NH⁷⁺ at a bond length of 0.2: bounding the mean distance from the nucleus of charge 7 from both sides by a moment bootstrap

An electron moves around two fixed nuclei on the z axis: A, of charge 7, at z = −0.1, and B, of charge 1, at z = 0.1. Its distances are a from A and b from B. E is the ground-state energy. In atomic units, without the constant Coulomb energy between A and B,
  H = −∇²/2 + V, with V = −7/a − 1/b.
Take it as known from a trial state that E ≤ −28.9034. The trial state's other means are not bounds, however. The task is to bound the mean distance from the nucleus of charge 7 in the exact state, without a basis set.

Use the prolate spheroidal coordinates λ = 5(a + b) and μ = 5(a − b), and let p = λ² − μ², so that λ ≥ 1, −1 ≤ μ ≤ 1 and V = 60μ/p − 80λ/p. The lowest state is unique and has no nodes, so it is a function of λ and μ. With Δ = ∇²,
  |∇λ|² = 100(λ² − 1)/p, |∇μ|² = 100(1 − μ²)/p, ∇λ·∇μ = 0, Δλ = 200λ/p, Δμ = −200μ/p.
The quantity to bound is the mean of O = λ/10 + μ/10. In the trial state, which comes from a large variational calculation, this mean is about 0.2060 (computed).

Let ψ be the lowest state, ⟨X⟩ the mean of X with weight |ψ|², and g = ∇ ln ψ. For any function f, ⟨f(H − E)⟩ = 0, which after integrating by parts reads
  ⟨f|g|²/2 + f(V − E) − Δf/4⟩ = 0.
For any vector field Y, integrating by parts gives
  ⟨Y·g + div Y/2⟩ = 0,
where div(h∇v) = ∇h·∇v + hΔv. Here Y and ∇f must stay bounded near the charges, have no jumps, and grow at most like a power, so that no boundary term is left. The bootstrap keeps a few of these identities, forgets that they come from a wave function, and allows any probability distribution of the configuration and of g that satisfies them. The bound is the most extreme mean of any allowed distribution. An identity that this distribution already satisfies can't improve it alone. One that it violates may not either, if other distributions tie with it. To prove a bound, add the identities with multipliers, so that f and Y become sums. Completing the square in g gives
  ⟨f(V − E) − Δf/4 + div Y/2 − |Y|²/(2f)⟩ ≤ 0, provided that f ≥ 0.
As f ≥ 0, this stays true with E raised to −28.9034. Call the function in these brackets U. Then if O + U ≥ C everywhere, ⟨O⟩ ≥ C, and if O − U ≤ C everywhere, ⟨O⟩ ≤ C. “Proved” means that this was verified rigorously for all configurations by Bernstein subdivision. Proved bounds are rounded outwards. Limits are for ε → 0⁺, and a vanishing probability can still add to a mean that is large there. The distributions are rounded, so they meet even the kept identities only to within about 3% of their terms.

Each round scans a list of 26 simple identities for single additions, taking each f with its matching Y. It also looks for groups, by adding all the identities up to some degree and, if they gain, dropping the least useful in turn. It sets aside additions that gain too little, are numerically doubtful, or would bring more than 6 new identities or 14 in all. Of the rest it keeps the one with the largest estimate of ln(old gap/new gap)/(n + 1), even if another has a better bound. Here n is the number of identities added, and the gap is to the trial state's mean of O. Any other additions shown are picked afterwards, and only if their bounds are worse and don't nearly tie. The tests on the distributions also come afterwards, and play no part in the choice.

First the lower bound. Start with (1) and (2):
  (1) f = 1: ⟨|g|²⟩/2 + 60⟨μ/p⟩ − 80⟨λ/p⟩ − E = 0.
  (2) Y = ∇λ: ⟨∇λ·g⟩ + 100⟨λ/p⟩ = 0.
With f = 0.0001 and Y = 0.0003∇λ, ⟨O⟩ ≥ 0.02 is proved.

Round 1. Some of the candidate identities:
  (3) Y = λ∇μ: ⟨λ∇μ·g⟩ − 100⟨λμ/p⟩ = 0.
  (4) Y = μ∇λ: ⟨μ∇λ·g⟩ + 100⟨λμ/p⟩ = 0.
  (5) Y = ∇μ: ⟨∇μ·g⟩ − 100⟨μ/p⟩ = 0.
  (6) f = λ: ⟨λ|g|²⟩/2 − 50⟨λ/p⟩ − 80⟨λ²/p⟩ + 60⟨λμ/p⟩ − E⟨λ⟩ = 0.
  (7) Y = λ∇λ: ⟨λ∇λ·g⟩ + 150⟨λ²/p⟩ − 50⟨1/p⟩ = 0.
Adding identities to those kept so far would give (computed):
  (3): ⟨O⟩ ≥ 0.126
  (4): no gain (meaning under about 1% of what is left to gain)
  (5): ⟨O⟩ ≥ 0.095
  (6) and (7): ⟨O⟩ ≥ 0.035
Keep (3). With f = 0.0078 and Y = 0.007∇λ + 0.004λ∇μ, ⟨O⟩ ≥ 0.122 is proved.
The allowed distribution with the smallest ⟨O⟩ is about this one (computed), which no wave function has:
  probability 1 at λ = 1.79, μ = −0.53 (0.13 from A), with g = −0.897∇λ − 0.918∇μ
  probability 0.14ε at λ = 1, μ = ε − 1 (at A), with g = −0.897∇λ − 0.513∇μ

Round 2. Some of the candidate identities, tested on this distribution with E = −28.9034:
  (8) f = μ: ⟨μ|g|²⟩/2 + 50⟨μ/p⟩ − 80⟨λμ/p⟩ + 60⟨μ²/p⟩ − E⟨μ⟩ = 0.
    Here the left side is −21.6 − 12.6 + 31.6 + 10.0 − 15.3 ≈ −7.9.
  (4) as above.
    Here the left side is 35.8 − 39.5 ≈ −3.7.
  (9) Y = μ∇μ: ⟨μ∇μ·g⟩ + 50⟨1/p⟩ − 150⟨μ²/p⟩ = 0.
    Here the left side is 12.0 + 20.6 − 24.9 ≈ 7.7.
  (6) as above.
    Here the left side is 72.9 − 34.1 − 93.3 − 23.7 + 51.7 ≈ −26.5.
  (7) as above.
    Here the left side is −121 + 175 − 21 ≈ 33.
  (5) as above.
    Here the left side is −22.6 + 25.1 ≈ 2.5.
  (10) Y = μ²∇μ: ⟨μ²∇μ·g⟩ + 100⟨μ/p⟩ − 200⟨μ³/p⟩ = 0.
    Here the left side is −6.3 − 25.1 + 24.2 ≈ −7.2.
Adding identities to those kept so far would give (computed):
  (4), (6), (7), (8) and (9): ⟨O⟩ ≥ 0.168
  (6) and (7): ⟨O⟩ ≥ 0.146
  (5): ⟨O⟩ ≥ 0.132
  (10): ⟨O⟩ ≥ 0.127
  (4) and (8): ⟨O⟩ ≥ 0.131
Keep (4), (6), (7), (8) and (9). Leaving one of them out would give, for example (computed):
  (4), (6), (8) and (9) alone: ⟨O⟩ ≥ 0.139
  (4), (6), (7) and (8) alone: ⟨O⟩ ≥ 0.152
With f = 0.01113 + 0.00187λ − 0.008μ and Y = (0.009 + 0.0024λ − 0.006μ)∇λ + (0.004λ − 0.005μ)∇μ, ⟨O⟩ ≥ 0.167 is proved.
The allowed distribution with the smallest ⟨O⟩ is about this one (computed), which no wave function has:
  probability 0.932 at λ = 1.82, μ = −0.49 (0.13 from A), with g = −0.884∇λ − 0.527∇μ
  probability 0.068 at λ = 1.48, μ = 1 (on the axis, 0.048 from B), with g = −1.11∇λ − 0.16∇μ
  probability 0.26ε at λ = 1/ε + 1, μ = 0 (far away, in the midplane), with g = −1.28∇λ − 2.14∇μ
  probability 0.095ε at λ = 1, μ = ε − 1 (at A), with g = −0.829∇λ − 0.429∇μ

Round 3. Some of the candidate identities, tested on this distribution with E = −28.9034:
  (11) f = λμ: ⟨λμ|g|²⟩/2 + 60⟨λμ²/p⟩ − 80⟨λ²μ/p⟩ − E⟨λμ⟩ = 0.
    Here the left side is −21.1 + 15.9 + 33.2 − 21.1 ≈ 6.9.
  (12) Y = λμ∇λ: ⟨λμ∇λ·g⟩ + 150⟨λ²μ/p⟩ − 50⟨μ/p⟩ = 0.
    Here the left side is 44.1 − 62.2 + 7.0 ≈ −11.1.
  (5) as above.
    Here the left side is −12.1 + 13.9 ≈ 1.8.
  (10) as above.
    Here the left side is −2.9 − 13.9 + 5.2 ≈ −11.6.
  (13) f = λ²: ⟨λ²|g|²⟩/2 + 50⟨1/p⟩ − 150⟨λ²/p⟩ − 80⟨λ³/p⟩ + 60⟨λ²μ/p⟩ − E⟨λ²⟩ = 0.
    Here the left side tends to +∞.
Adding identities to those kept so far would give (computed):
  (11) and (12): ⟨O⟩ ≥ 0.169
  (5): ⟨O⟩ ≥ 0.171
  (5), (10) and (13): ⟨O⟩ ≥ 0.198
  (10): ⟨O⟩ ≥ 0.170
Keep (5), (10) and (13). Leaving one of them out would give, for example (computed):
  (5) and (10) alone: ⟨O⟩ ≥ 0.175
  (5) and (13) alone: ⟨O⟩ ≥ 0.192
With f = 0.05762 − 0.00564λ − 0.00479μ + 0.00017λ² and Y = (0.039 − 0.002λ − 0.00236μ)∇λ + (0.033 − 0.00178λ − 0.005μ − 0.0008μ²)∇μ, ⟨O⟩ ≥ 0.198 is proved.
The allowed distribution with the smallest ⟨O⟩ is about this one (computed), which no wave function has:
  probability 0.489 at λ = 1.58, μ = −0.27 (0.13 from A), with g = −0.723∇λ − 0.624∇μ
  probability 0.34 at λ = 3.45, μ = −0.46 (0.30 from A), with g = −0.783∇λ − 0.684∇μ
  probability 0.1 at λ = 1.46, μ = −1 (on the axis, 0.046 from A), with g = −0.705∇λ − 0.634∇μ
  probability 0.034 at λ = 4.7, μ = 1 (on the axis, 0.37 from B), with g = −0.906∇λ − 0.626∇μ
  probability 0.034 at λ = 3.4, μ = −1 (on the axis, 0.24 from A), with g = −0.765∇λ − 0.689∇μ
  probability 0.003 at λ = 1.05, μ = 1 (on the axis, 0.0050 from B), with g = −0.733∇λ − 0.538∇μ

Round 4. Some of the candidate identities, tested on this distribution with E = −28.9034:
  (12) as above.
    Here the left side is 53.1 − 67.9 + 6.4 ≈ −8.4.
  (14) f = μ²: ⟨μ²|g|²⟩/2 − 50⟨1/p⟩ + 150⟨μ²/p⟩ − 80⟨λμ²/p⟩ + 60⟨μ³/p⟩ − E⟨μ²⟩ = 0.
    Here the left side is 8.0 − 17.7 + 21.5 − 17.8 − 4.1 + 8.1 ≈ −2.0.
  (15) Y = μ²∇λ: ⟨μ²∇λ·g⟩ + 100⟨λμ²/p⟩ = 0.
    Here the left side is −19.8 + 22.3 ≈ 2.5.
  (16) Y = μ³∇μ: ⟨μ³∇μ·g⟩ + 150⟨μ²/p⟩ − 250⟨μ⁴/p⟩ = 0.
    Here the left side is 0.4 + 21.5 − 31.2 ≈ −9.3.
  (11) as above.
    Here the left side is −21.6 + 13.4 + 36.2 − 24.5 ≈ 3.5.
Adding identities to those kept so far would give (computed):
  (12): ⟨O⟩ ≥ 0.1990
  (14) and (15): ⟨O⟩ ≥ 0.1997
  (16): ⟨O⟩ ≥ 0.2004
  (11) and (12): ⟨O⟩ ≥ 0.1990
Keep (16). With f = 0.07244 − 0.00594λ − 0.00363μ + 0.0002λ² and Y = (0.04958 − 0.002λ − 0.00137μ)∇λ + (0.043 − 0.002λ − 0.005μ − 0.0012μ² − 0.00026μ³)∇μ, ⟨O⟩ ≥ 0.2 is proved.

Now the upper bound. Start with (1) and (2).
No bound is found with these alone, so the search first adds (6) and (9).
With f = 0.004λ − 0.0006 and Y = 0.005∇λ − 0.0033μ∇μ, ⟨O⟩ ≤ 0.305 is proved.
The allowed distribution with the largest ⟨O⟩ is about this one (computed), which no wave function has:
  probability 0.61 at λ = 1.72, μ = −0.61 (0.11 from A), with g = −0.796∇λ − 0.321∇μ
  probability 0.39 at λ = 5, μ = 1 (on the axis, 0.40 from B), with g = −0.258∇λ + 0.17∇μ

Round 1. Some of the candidate identities, tested on this distribution with E = −28.9034:
  (13) as above.
    Here the left side is 78 + 13 − 166 − 259 − 1 + 334 ≈ −1.
  (17) Y = λ²∇λ: ⟨λ²∇λ·g⟩ + 200⟨λ³/p⟩ − 100⟨λ/p⟩ = 0.
    Here the left side is −360 + 646 − 49 ≈ 237.
  (5) as above.
    Here the left side is −4.8 + 12.8 ≈ 8.0.
  (3) as above.
    Here the left side is −8.2 + 16.6 ≈ 8.4.
Adding identities to those kept so far would give (computed):
  (13) and (17): ⟨O⟩ ≤ 0.237
  (5): ⟨O⟩ ≤ 0.276
  (3): ⟨O⟩ ≤ 0.298
Keep (13) and (17). Leaving one of them out would give, for example (computed):
  (13) alone: no gain
With f = 0.00047 + 0.00002λ + 0.00146λ² and Y = (0.0012 + 0.0011λ²)∇λ − 0.002μ∇μ, ⟨O⟩ ≤ 0.238 is proved.
The allowed distribution with the largest ⟨O⟩ is about this one (computed), which no wave function has:
  probability 0.632 at λ = 1.74, μ = 0.15 (0.16 from B), with g = −0.92∇λ + 0.061∇μ
  probability 0.22 at λ = 4, μ = 1 (on the axis, 0.30 from B), with g = −0.786∇λ + 0.084∇μ
  probability 0.099 at λ = 1.77, μ = −1 (on the axis, 0.077 from A), with g = −0.915∇λ − 0.394∇μ
  probability 0.049 at λ = 1, μ = −0.82 (between A and B, 0.018 from A), with g = −1.18∇λ − 0.841∇μ

Round 2. Some of the candidate identities, tested on this distribution with E = −28.9034:
  (3) as above.
    Here the left side is −1.94 + 9.12 ≈ 7.18.
  (4) as above.
    Here the left side is −14.1 − 9.1 ≈ −23.2.
  (5) as above.
    Here the left side is −2.9 + 12.3 ≈ 9.4.
  (7) as above.
    Here the left side is −153 + 175 − 21 ≈ 1.
Adding identities to those kept so far would give (computed):
  (3): ⟨O⟩ ≤ 0.236
  (4): ⟨O⟩ ≤ 0.230
  (4) and (5): ⟨O⟩ ≤ 0.218
  (5): ⟨O⟩ ≤ 0.229
  (7): no gain
Keep (4) and (5). With f = 0.0117 + 0.0008λ + 0.00079λ² and Y = (0.0093 − 0.0009μ + 0.0006λ²)∇λ + (0.007 − 0.0023μ)∇μ, ⟨O⟩ ≤ 0.2187 is proved.
The allowed distribution with the largest ⟨O⟩ is about this one (computed), which no wave function has:
  probability 0.37 at λ = 3.5, μ = −1 (on the axis, 0.25 from A), with g = −0.726∇λ − 0.385∇μ
  probability 0.35 at λ = 1.28, μ = −0.51 (0.077 from A), with g = −0.766∇λ − 0.583∇μ
  probability 0.28 at λ = 2.53, μ = 1 (on the axis, 0.15 from B), with g = −0.652∇λ − 0.25∇μ
  probability 0.46ε² at λ = 1/ε + 1, μ = 0 (far away, in the midplane), with g = −0.759∇λ

Round 3. Some of the candidate identities, tested on this distribution with E = −28.9034:
  (3) as above.
    Here the left side is −14.0 + 15.0 ≈ 1.0.
  (7) as above.
    Here the left side is −156 + 173 − 17 ≈ 0.
  (18) Y = λμ∇μ: ⟨λμ∇μ·g⟩ + 50⟨λ/p⟩ − 150⟨λμ²/p⟩ = 0.
    Here the left side is 7.2 + 28.6 − 49.6 ≈ −13.8.
  (19) Y = λ²μ∇μ: ⟨λ²μ∇μ·g⟩ + 50⟨λ²/p⟩ − 150⟨λ²μ²/p⟩ = 0.
    Here the left side is 9 + 58 − 126 ≈ −59.
  (8) as above.
    Here the left side is −7.9 − 5.5 + 12.0 + 9.0 − 7.8 ≈ −0.2.
Adding identities to those kept so far would give (computed):
  (3): no gain
  (7): no gain
  (18): ⟨O⟩ ≤ 0.2141
  (19): ⟨O⟩ ≤ 0.2126
  (8): no gain
Keep (19). With f = 0.01478 + 0.0002λ + 0.0011λ² and Y = (0.01123 − 0.0006μ + 0.00082λ²)∇λ + (0.009 − 0.00193μ − 0.00016λ²μ)∇μ, ⟨O⟩ ≤ 0.2128 is proved.
The allowed distribution with the largest ⟨O⟩ is about this one (computed), which no wave function has:
  probability 0.516 at λ = 1.74, μ = −0.44 (0.13 from A), with g = −0.757∇λ − 0.545∇μ
  probability 0.25 at λ = 4.31, μ = −0.73 (0.36 from A), with g = −0.746∇λ − 0.349∇μ
  probability 0.21 at λ = 1.93, μ = 0.81 (0.11 from B), with g = −0.716∇λ − 0.361∇μ
  probability 0.024 at λ = 1, μ = −0.84 (between A and B, 0.016 from A), with g = −0.781∇λ − 0.669∇μ

Round 4. Some of the candidate identities, tested on this distribution with E = −28.9034:
  (3) as above.
    Here the left side is −18.1 + 14.4 ≈ −3.7.
  (14) as above.
    Here the left side is 9.7 − 17.3 + 21.8 − 19.0 − 2.0 + 11.2 ≈ 4.4.
  (11) as above.
    Here the left side is −24.0 + 14.2 + 23.4 − 25.2 ≈ −11.6.
  (12) as above.
    Here the left side is 57.7 − 43.9 + 5.2 ≈ 19.0.
  (18) as above.
    Here the left side is 6.9 + 29.5 − 35.6 ≈ 0.8.
  (8) as above.
    Here the left side is −7.0 − 5.2 + 11.6 + 8.7 − 7.5 ≈ 0.6.
  (20) Y = λ²∇μ: ⟨λ²∇μ·g⟩ − 100⟨λ²μ/p⟩ = 0.
    Here the left side is −33.2 + 29.2 ≈ −4.0.
Adding identities to those kept so far would give (computed):
  (3): ⟨O⟩ ≤ 0.2121
  (8): ⟨O⟩ ≤ 0.2120
  (11), (12), (14), (18) and (20): ⟨O⟩ ≤ 0.2069
Keep (11), (12), (14), (18) and (20). Leaving one of them out would give, for example (computed):
  (11), (12), (14) and (18) alone: ⟨O⟩ ≤ 0.2098
  (11), (12), (14) and (20) alone: ⟨O⟩ ≤ 0.2107
With f = 0.004376 + 0.000029λ + 0.001294λ² + 0.00254λμ + 0.00042μ² and Y = (0.003309 − 0.00033μ + 0.000977λ² + 0.00195λμ)∇λ + (0.0024 − 0.00164μ + 0.0008λ² + 0.00154λμ + 0.00006λ²μ)∇μ, ⟨O⟩ ≤ 0.20694 is proved.

Together, 0.2 ≤ ⟨O⟩ ≤ 0.20694.